Testing a bound from the variance for a particle on the 4-sphere

(a) A particle on the unit 4-sphere has H = −∇² + V with V = −cos θ (ħ²/2m = 1), where θ is the angle from a pole. E₀ is its lowest energy. The ground state has no node, so work among functions of θ alone. Here ∇²ψ = ψ″ + 3ψ′ cot θ, with weight sin³θ. With c = cos θ ∈ [−1, 1], V = −c. The state ψ = 1 − 2c has mean energy η and variance σ². Let C = η − σ. Prove or refute the claim E₀ ≥ C.
(b) As in (a), with V = −6 cos θ (which becomes −6c).
(c) As in (a), with V = −10 cos θ (which becomes −10c).

Bounds are rounded outwards (lower ones down, upper ones up), and in the proof C is rounded towards E₀. Gaps and percentages come from the rounded numbers as printed.

(a) For ψ = 1 − 2c, (H − 2)ψ = 2c² − 5c − 2. Averaging over the normalized measure, ⟨cⁿ⁺²⟩/⟨cⁿ⟩ = (n + 1)/(n + 5) and odd moments vanish, so ⟨c²⟩ = 1/5 and ⟨c⁴⟩ = 3/35. Then
  ‖ψ‖² = ⟨4c² − 4c + 1⟩ = 4/5 + 1 = 9/5
  (ψ, (H − 2)ψ) = ⟨−4c³ + 12c² − c − 2⟩ = 12/5 − 2 = 2/5
  ‖(H − 2)ψ‖² = ⟨4c⁴ − 20c³ + 17c² + 20c + 4⟩ = 12/35 + 17/5 + 4 = 271/35
so η = 2 + (2/5)/(9/5) = 20/9 and σ² = (271/35)/(9/5) − (2/9)² = 2411/567. So C = 20/9 − √(2411/567) = 20/9 − √16877/63 > 0.16013. Some point of the spectrum lies within σ of η, but it need not be the lowest.

Take ψ = 1 + c/4, so that ψ′ = −(1/4) sin θ. Averaging over the normalized measure, ⟨cⁿ⁺²⟩/⟨cⁿ⟩ = (n + 1)/(n + 5) and odd moments vanish, so ⟨c²⟩ = 1/5. Then
  norm = ⟨c²/16 + c/2 + 1⟩ = 1/80 + 1 = 81/80
  kinetic = ⟨−c²/16 + 1/16⟩ = −1/80 + 1/16 = 1/20
  potential = ⟨−c³/16 − c²/2 − c⟩ = −1/10
and E₀ ≤ (1/20 − 1/10)/(81/80) = −4/81 < −0.04938. That is less than C, so the claim is false.

A valid lower bound. For real W(θ), integrating ‖ψ′ + Wψ‖² by parts gives H = A†A + U, with A = d/dθ + W and U = V + div W − W², where div W = W′ + 3W cot θ. As A†A ≥ 0, E₀ ≥ inf U, and a number lies under U if the difference can be written with no negative term. With W = a sin θ, U = a²c² + (4a − 1)c − a², and inf U is largest near a = 0.246. For W = (1/4) sin θ,
  div W = c and W² = 1/16 − c²/16
  U = c²/16 − 1/16
  U + 1/16 = c²/16 ≥ 0
so E₀ ≥ −1/16 = −0.0625.

So −0.06250 ≤ E₀ ≤ −0.04938, a gap of 1.4% of the zero-point energy (0.950). Numerically (uncertified) E₀ ≈ −0.049666. On the same scale the lower bound misses it by 1.4%, and the upper by 0.030%. C ≈ 0.160135 lies above the numerical E₀ by 22% of that scale. The next level in this sector is near 4.01, against η ≈ 2.22.

(b) For ψ = 1 − 2c, (H − 4)ψ = 12c² − 6c − 4. Averaging over the normalized measure, ⟨cⁿ⁺²⟩/⟨cⁿ⟩ = (n + 1)/(n + 5) and odd moments vanish, so ⟨c²⟩ = 1/5 and ⟨c⁴⟩ = 3/35. Then
  ‖ψ‖² = ⟨4c² − 4c + 1⟩ = 4/5 + 1 = 9/5
  (ψ, (H − 4)ψ) = ⟨−24c³ + 24c² + 2c − 4⟩ = 24/5 − 4 = 4/5
  ‖(H − 4)ψ‖² = ⟨144c⁴ − 144c³ − 60c² + 48c + 16⟩ = 432/35 − 12 + 16 = 572/35
so η = 4 + (4/5)/(9/5) = 40/9 and σ² = (572/35)/(9/5) − (4/9)² = 5036/567. So C = 40/9 − √(5036/567) = 40/9 − 2√8813/63 > 1.464.

Take ψ = 1 + c, so that ψ′ = −sin θ. Averaging over the normalized measure, ⟨cⁿ⁺²⟩/⟨cⁿ⟩ = (n + 1)/(n + 5) and odd moments vanish, so ⟨c²⟩ = 1/5. Then
  norm = ⟨c² + 2c + 1⟩ = 1/5 + 1 = 6/5
  kinetic = ⟨−c² + 1⟩ = −1/5 + 1 = 4/5
  potential = ⟨−6c³ − 12c² − 6c⟩ = −12/5
and E₀ ≤ (4/5 − 12/5)/(6/5) = −4/3 < −1.333. That is less than C, so the claim is false.

A valid lower bound. With W = (bc + a) sin θ, U = b²c⁴ + 2abc³ + (a² − b² + 5b)c² + (−2ab + 4a − 6)c − a² − b, and inf U is largest near a = 1.31 and b = −0.193. For W = (13/10 − 3c/16) sin θ,
  div W = −15c²/16 + 26c/5 + 3/16 and W² = −9c⁴/256 + 39c³/80 − 10591c²/6400 − 39c/80 + 169/100
  U = 9c⁴/256 − 39c³/80 + 4591c²/6400 − 5c/16 − 601/400
  U + 31/20 = (1 − c)[(2809/7600)(c − 19/53)² + c²(10061/121600 − 9c/256)] ≥ 0
so E₀ ≥ −31/20 = −1.55.

So −1.550 ≤ E₀ ≤ −1.333, a gap of 4.8% of the zero-point energy (4.49). Numerically (uncertified) E₀ ≈ −1.5105. On the same scale the lower bound misses it by 0.88%, and the upper by 4.0%. C ≈ 1.4642 lies above the numerical E₀ by 66% of that scale. The next level in this sector is near 4.15, against η ≈ 4.44.

(c) For ψ = 1 − 2c, (H − 6)ψ = 20c² − 6c − 6. Averaging over the normalized measure, ⟨cⁿ⁺²⟩/⟨cⁿ⟩ = (n + 1)/(n + 5) and odd moments vanish, so ⟨c²⟩ = 1/5 and ⟨c⁴⟩ = 3/35. Then
  ‖ψ‖² = ⟨4c² − 4c + 1⟩ = 4/5 + 1 = 9/5
  (ψ, (H − 6)ψ) = ⟨−40c³ + 32c² + 6c − 6⟩ = 32/5 − 6 = 2/5
  ‖(H − 6)ψ‖² = ⟨400c⁴ − 240c³ − 204c² + 72c + 36⟩ = 240/7 − 204/5 + 36 = 1032/35
so η = 6 + (2/5)/(9/5) = 56/9 and σ² = (1032/35)/(9/5) − (2/9)² = 9260/567. So C = 56/9 − √(9260/567) > 2.18.

Take ψ = 1 + c, so that ψ′ = −sin θ. Averaging over the normalized measure, ⟨cⁿ⁺²⟩/⟨cⁿ⟩ = (n + 1)/(n + 5) and odd moments vanish, so ⟨c²⟩ = 1/5. Then
  norm = ⟨c² + 2c + 1⟩ = 1/5 + 1 = 6/5
  kinetic = ⟨−c² + 1⟩ = −1/5 + 1 = 4/5
  potential = ⟨−10c³ − 20c² − 10c⟩ = −4
and E₀ ≤ (4/5 − 4)/(6/5) = −8/3 < −2.66. That is less than C, so the claim is false.

A valid lower bound. With W = a sin θ, U = a²c² + (4a − 10)c − a², and inf U is largest near a = 1.69. For W = (5/3) sin θ,
  div W = 20c/3 and W² = 25/9 − 25c²/9
  U = 25c²/9 − 10c/3 − 25/9
  U + 34/9 = 25c²/9 − 10c/3 + 1 = (25/9)(c − 3/5)² ≥ 0
so E₀ ≥ −34/9 > −3.78.

So −3.78 ≤ E₀ ≤ −2.66, a gap of 17% of the zero-point energy (6.48). Numerically (uncertified) E₀ ≈ −3.523. On the same scale the lower bound misses it by 4.0%, and the upper by 13%. C ≈ 2.181 lies above the numerical E₀ by 88% of that scale. The next level in this sector is near 3.87, against η ≈ 6.22.